The mixture A₅B₂C₂ in a two-dimensional trap, with Gaussian forces

Five bosons A of mass 6, two bosons B of mass 3 and two bosons C of mass 4 move in ℝ², each with p²/2m + ½mx² (ħ = ω = 1). A pair at distance r has V = 0 for AA, V = 0.5 exp(−r²) for AB, V = −0.5 exp(−r²) for AC, V = exp(−r²) for BB, V = −exp(−r²) for BC and V = −0.5 exp(−r²) for CC. E is the ground-state energy.

Bounds, including those on the pairs' levels, are rounded outwards (lower ones down, upper ones up). The gap and percentages come from the printed numbers.

The total mass is 30 + 6 + 8 = 44. Post's identity makes H − 1 a sum of pair terms ½wp² + ½kr² + V, with k = mm′/44 and w = (m + m′)²/(44mm′). Bazley's projection certifies their levels.
pair | number | k | w | √(wk) | first order | level ≥
AA | 10 | 9/11 | 1/11 | 0.2727 | 0.2727 + 0 | 0.2727
AB | 10 | 9/22 | 9/88 | 0.2045 | 0.2045 + 0.3333 | 0.4969
AC | 10 | 6/11 | 25/264 | 0.2273 | 0.2273 − 0.3529 | −0.1456
BB | 1 | 9/44 | 1/11 | 0.1364 | 0.1364 + 0.6000 | 0.4670
BC | 4 | 3/11 | 49/528 | 0.1591 | 0.1591 − 0.6316 | −0.5812
CC | 1 | 4/11 | 1/11 | 0.1818 | 0.1818 − 0.3333 | −0.1792
So E ≥ 1 + 10 × 0.2727 + 10 × 0.4969 − 10 × 0.1456 + 0.4670 − 4 × 0.5812 − 0.1792 = 5.2030.

The internal kinetic energy of A₅, B₂ and C₂ can be reshared, since any normalized mix of pᵢ − P/N, pⱼ − P′/N′ and two species' relative momentum is conjugate to r, with P and P′ their total momenta. A share s from N bosons of total mass M gives like pairs w = 4s/M, and n unlike pairs √w = Σ√(s(N − 1)²/Mn) + √((M + M′)²/44MM′n). A gives 0.626 (was 15/22) to AA, 0.032 (was 3/22) to AB and 0.342 (was 2/11) to AC; B gives 0.148 (was 15/22) to AB, 0.093 (was 3/22) to BB and 0.759 (was 2/11) to BC; C gives 0.553 (was 15/22) to AC, 0.262 (was 3/22) to BC and 0.185 (was 2/11) to CC (1.0 s to optimize).
pair | w, rounded down | √(wk) | first order | level ≥
AA | 0.626 × 2/15 ≥ 0.083466 | 0.2613 | 0.2613 + 0 | 0.2613
AB | [√(0.032 × 4/75) + √(0.148 × 1/60) + √(9/550)]² ≥ 0.047916 | 0.1400 | 0.1400 + 0.3725 | 0.4618
AC | [√(0.342 × 4/75) + √(0.553 × 1/80) + √(361/26400)]² ≥ 0.11231 | 0.2475 | 0.2475 − 0.3439 | −0.1165
BB | 0.093 × 2/3 ≥ 0.062000 | 0.1126 | 0.1126 + 0.6449 | 0.4463
BC | [√(0.759 × 1/24) + √(0.262 × 1/32) + √(49/2112)]² ≥ 0.17693 | 0.2197 | 0.2197 − 0.5539 | −0.4423
CC | 0.185 × 1/2 ≥ 0.092500 | 0.1834 | 0.1834 − 0.3324 | −0.1767
Now E ≥ 1 + 10 × 0.2613 + 10 × 0.4618 − 10 × 0.1165 + 0.4463 − 4 × 0.4423 − 0.1767 = 5.5664.

From above take exp(−½Σar²), with a = 0.84 for AA, 0.23 for AB, 0.76 for AC, −0.075 for BB, 0.61 for BC and 0.59 for CC. A pair has ⟨r²⟩ = R and ⟨exp(−r²)⟩ = (1 + R)^(−1), where R is its resistance in a network of conductances a. Modes within A have stiffness 5 × 0.84 + 2 × 0.23 + 2 × 0.76 = 6.18, within B have stiffness 5 × 0.23 − 2 × 0.075 + 2 × 0.61 = 2.22 and within C have stiffness 5 × 0.76 + 2 × 0.61 + 2 × 0.59 = 6.2. Energies are rounded up.
pair | R | (1/2)a(1/m + 1/m′) | (1/2)kR | ⟨V⟩ | all such pairs
AA | 2/6.18 ≈ 0.3236 | 0.1400 | 0.1324 | 0 | 2.7240
AB | (4/5)/6.18 + (1/2)/2.22 + 1/4.147 ≈ 0.5958 | 0.0575 | 0.1219 | 0.3134 | 4.9280
AC | (4/5)/6.18 + (1/2)/6.2 + 1/8.784 ≈ 0.3239 | 0.1584 | 0.0884 | −0.3776 | −1.3080
BB | 2/2.22 ≈ 0.9009 | −0.0250 | 0.0922 | 0.5261 | 0.5933
BC | (1/2)/2.22 + (1/2)/6.2 + 1/4.206 ≈ 0.5436 | 0.1780 | 0.0742 | −0.6478 | −1.5824
CC | 2/6.2 ≈ 0.3226 | 0.1475 | 0.0587 | −0.3780 | −0.1718
With the centre of mass, E ≤ 6.1831.

So 5.5664 ≤ E ≤ 6.1831. The gap 0.6167 is 5.9% of the trial state's Σ|⟨V⟩| = 10.4, and resharing closed 37% of Post's. Gaussians of the unrounded widths overshoot the reshared levels by totals of 0.0005 for AA, 0.1371 for AB, 0.0065 for AC, 0.2064 for BB, 0.1257 for BC and 0.0008 for CC, leaving 0.1397 for the trial state's extra kinetic energy and rounding. Attraction wins, as E is below the free 9.

Changing only AB gives:
V for AB | A's share to AB | Post | reshared | upper
−0.5 exp(−r²) | 0.231 | −1.307 | −1.140 | −0.726
0.25 exp(−r²) | 0.06 | 3.855 | 4.125 | 4.567
exp(−r²) | 0.057 | 7.091 | 7.393 | 9.076